Anisotropic chiral Rabi model: bounds on ⟨b†b⟩

A doublet (σz = ±1, σ₊ = σ₋† = |↑⟩⟨↓|) couples to untruncated oscillators a and b. In units of a's quantum,
H = a†a + b†b + σz + 0.4(aσ₊ + a†σ₋) + 0.2(b†σ₊ + bσ₋).
Enclose ⟨b†b⟩ in the lowest of the states that H connects to |0,0,↓⟩ (no quanta in a, none in b).

Bounds, which may include a small safety margin, are rounded outwards (lower ones down, upper ones up), and pivots are rounded down. Widths come from the printed numbers.

aσ₊ annihilates |0,0,↓⟩, and b†σ₊ and a†σ₋ alternately generate |0,0,↓⟩, |0,1,↑⟩, |1,1,↓⟩, |1,2,↑⟩, |2,2,↓⟩, …. In this chain d(n) = ⟨n|H|n⟩ and β(n) = ⟨n−1|H|n⟩², counting sites from 0.
|j,j,↓⟩: d(2j) = j + j − 1 = 2j − 1, β(2j) = 0.16j.
|j,j+1,↑⟩: d(2j+1) = j + (j+1) + 1 = 2j + 2, β(2j+1) = 0.04(j+1).
Thus d = −1, 2, 1, 4, 3, 6, 5, 8, … and β = 0, 0.04, 0.16, 0.08, 0.32, 0.12, 0.48, 0.16, ….

The lowest state is a trial state for H + εb†b, whose lowest level therefore obeys E(ε) ≤ E(0) + ε⟨b†b⟩. So E(0) is needed from above, and E(±ε) from below. The state ψ = (100, −7, 1) has Σψ² = 10050 and Σdψ² = −10000 + 98 + 1 = −9901, and the links subtract 2(700√0.04 + 7√0.16) ≥ 285.6, so ⟨H⟩ ≤ (−9901 − 285.6)/10050 ≤ −1.0135. Its own value of b†b, (49 + 1)/10050 ≈ 0.00498, is no bound.

For ε = 0.05, d(2j) = 2.05j − 1 and d(2j+1) = 2.05j + 2.05. For any weight q > 0, a link can lower the energy by at most qψ(n)² + (β/q)ψ(n−1)², by a completed square. So H ≥ diag R, with R(n) = d(n) − q(n) − β(n+1)/q(n+1) and q(0) = 0. The weights q(2j) = 1.6j and q(2j+1) = 1.6(j+1) give
R(2j) = 2.05j − 1 − 1.6j − 0.025 = 0.45j − 1.025,
R(2j+1) = 2.05j + 2.05 − 1.6(j+1) − 0.1 = 0.45j + 0.35.
Beyond site 3, R(n) ≥ R(4) = −0.125 ≥ x = −1.0135, so there the pivots of H − x, eliminated inwards by p(n) = d(n) − x − β(n+1)/p(n+1), are at least q(n). From q(4) = 3.2, rounding down:
p(3): 5.1135 − 0.32/3.2 → 5.0135
p(2): 2.0635 − 0.08/5.0135 → 2.0475
p(1): 3.0635 − 0.16/2.0475 → 2.9853
p(0): 0.0135 − 0.04/2.9853 → 0.0001
All are positive, so E(0.05) ≥ −1.0135.

For ε = −0.05, d(2j) = 1.95j − 1 and d(2j+1) = 1.95j + 1.95. The same q gives R(2j) = 0.35j − 1.025 and R(2j+1) = 0.35j + 0.25. Beyond site 3, R(n) ≥ R(4) = −0.325 ≥ x = −1.014, and from q(4) = 3.2:
p(3): 4.914 − 0.32/3.2 → 4.814
p(2): 1.964 − 0.08/4.814 → 1.9473
p(1): 2.964 − 0.16/1.9473 → 2.8818
p(0): 0.014 − 0.04/2.8818 → 0.0001
So E(−0.05) ≥ −1.014.

Hence ⟨b†b⟩ ≥ (−1.0135 + 1.0135)/0.05 = 0 (which is trivial) and ⟨b†b⟩ ≤ (−1.0135 + 1.014)/0.05 = 0.01. With more digits in the energies, and ⟨b†b⟩ ≈ 0.00481 as the scale:
last site kept | ε | lower | upper | width/⟨b†b⟩
1 | ±0.1 | −0.0001 | 0.0094 | 2.0
1 | ±0.01 | −0.041 | 0.051 | 19
1 | ±0.001 | −0.45 | 0.46 | 189
3 | ±0.1 | 0.00464 | 0.00500 | 0.075
3 | ±0.01 | 0.004788 | 0.004837 | 0.010
3 | ±0.001 | 0.00475 | 0.00488 | 0.027
5 | ±0.1 | 0.00464 | 0.00500 | 0.075
5 | ±0.01 | 0.004794 | 0.004831 | 0.0077
5 | ±0.001 | 0.0048106 | 0.0048144 | 7.9e-4

The curvature −E″(0) ≈ 0.0036 adds about 0.0036|ε| to the width at small ε, while errors in the energies are divided by |ε|. From the row with last site 5 and ε = ±0.001, 0.0048106 ≤ ⟨b†b⟩ ≤ 0.0048144.